Bottom of the lowest band, from local energies, in a body-centred tetragonal lattice with space group I4₁md

A particle in the infinite continuum has H = −∇² + V, where

V = 1.5 C₁ + 2.5 C₂
C₁ = cos x cos z − cos y sin z
C₂ = cos x cos y cos 2z

The coordinates are the phases bᵢ·r of the conventional cell's reciprocal basis, so ∇² = ∂x² + ∂y² + 0.25∂z², with energies in units of ħ²b₁²/2m. Reciprocal vectors G = (h, j, l) have integer entries with h + j + l even, and |G|² = h² + j² + 0.25l². Bound the least energy E₀, which is measured from V's mean.

Bounds are rounded outwards (lower ones down, upper ones up). Percentages come from the printed numbers.

Term by term V ≥ −(1.5×2 + 2.5×1) = −5.5, and subdividing the cell proves V ≥ v = −4.1. To improve on E₀ ≥ −4.1, write H = (∇ + ∇S)†·(∇ + ∇S) + ε, with S real and periodic. Here ε = V + ∇²S − |∇S|² is the local energy of exp(−S). The first term is nonnegative and annihilates exp(−S), so min ε ≤ E₀ ≤ max ε (Barta).

Build S from C₁ and C₂. Each symmetrized wave C below has −∇²C = tC, so its coefficient in ∇Cᵢ·∇Cⱼ is that in CᵢCⱼ times (tᵢ + tⱼ − t)/2.

wave | t | size at most
C₁ | 1.25 | 2
C₂ | 3 | 1
C₃ = cos x sin z + cos y cos z | 1.25 | 2
C₄ = cos x cos y sin 2z | 3 | 1
C₅ = cos x sin 3z − cos y cos 3z | 3.25 | 2
C₆ = cos 2x + cos 2y | 4 | 2
C₇ = cos 4z | 4 | 1
C₈ = cos 2x cos 2z − cos 2y cos 2z | 5 | 2
C₉ = cos 2x cos y cos z + cos x cos 2y sin z | 5.25 | 2
C₁₀ = cos 2x cos y cos 3z − cos x cos 2y sin 3z | 7.25 | 2
C₁₁ = cos 2x cos 2y | 8 | 1
C₁₂ = cos 2x cos 4z + cos 2y cos 4z | 8 | 2
C₁₃ = cos 2x cos 2y cos 4z | 12 | 1

C₁² = 1/2 − C₄ + (1/4) C₆ + (1/4) C₈, so |∇C₁|² = 5/8 + (1/4) C₄ − (3/16) C₆ − (5/16) C₈
C₁C₂ = (1/4) C₃ − (1/4) C₅ + (1/4) C₉ + (1/4) C₁₀, so ∇C₁·∇C₂ = (3/8) C₃ − (1/8) C₅ − (1/8) C₉ − (3/8) C₁₀
C₂² = 1/8 + (1/8) C₆ + (1/8) C₇ + (1/8) C₁₁ + (1/8) C₁₂ + (1/8) C₁₃, so |∇C₂|² = 3/8 + (1/8) C₆ + (1/8) C₇ − (1/8) C₁₁ − (1/8) C₁₂ − (3/8) C₁₃

For S = s₁C₁ + s₂C₂, ε has mean −0.625 s₁² − 0.375 s₂², and its terms include C₁ times 1.5 − 1.25 s₁ and C₂ times 2.5 − 3 s₂.

The coefficients 1.2 and 5/6 would make ∇²S cancel V. Tuned for a term-by-term estimate, S = 0.83 C₂ gives
ε = −0.2583375 + 1.5 C₁ + 0.01 C₂ − 0.0861125 C₆ − 0.0861125 C₇ + 0.0861125 C₁₁ + 0.0861125 C₁₂ + 0.2583375 C₁₃.
The waves add up to at most 3.786 in size, so E₀ ≥ −4.05.

Tuned for the true minimum, S = 0.47 C₁ + 0.66 C₂ gives
ε = −0.3014125 + 0.9125 C₁ + 0.52 C₂ − 0.23265 C₃ − 0.055225 C₄ + 0.07755 C₅ − 0.01303125 C₆ − 0.05445 C₇ + 0.06903125 C₈ + 0.07755 C₉ + 0.23265 C₁₀ + 0.05445 C₁₁ + 0.05445 C₁₂ + 0.16335 C₁₃.
Subdivision proves −1.77 ≤ ε ≤ 1.6 everywhere.

Since min ε is concave in S, it can be maximized numerically, and then proved by subdivision. The listed waves join S in order of their terms' sizes in the last ε above. The shortfall is measured from the upper end of −1.0971 ≤ E₀ ≤ −1.0970, which Ritz's method and a Schur complement give in 658 fully symmetric functions (the ground state is positive, so it has that symmetry).

waves in S | rounded coefficients of C₁, C₂ | E₀ ≥ | relative shortfall | time
C₁ and C₂ | 0.47, 0.66 | −1.764 | 61% | 93 ms
+ C₃, C₁₀ | 0.82, 0.55 | −1.501 | 37% | 0.4 s
+ C₅, C₉, C₁₃ | 0.76, 0.71 | −1.328 | 21% | 1.4 s
+ C₄, C₆, C₇, C₈, C₁₁, C₁₂ | 0.70, 0.74 | −1.265 | 15% | 0.6 s
+ 13 more from the previous row's ε | 0.74, 0.82 | −1.190 | 8.5% | 0.9 s

Add one wave to C₁ and C₂ and optimize again, for six of the eleven others. C₃ with a rounded coefficient of −0.15 gives E₀ ≥ −1.653 (removing 17% of the shortfall), C₅ with 0.036 gives −1.700 (9.6%), C₈ with 0.021 gives −1.661 (15%), C₉ with 0.027 gives −1.668 (14%), C₁₀ with 0.045 gives −1.682 (12%) and C₁₃ with 0.031 gives −1.588 (26%).

Second-order perturbation theory gives −1.5²×(1/2)/1.25 − 2.5²×(1/8)/3 ≈ −1.1604, which is provably too low, by about 5.8% of |E₀|.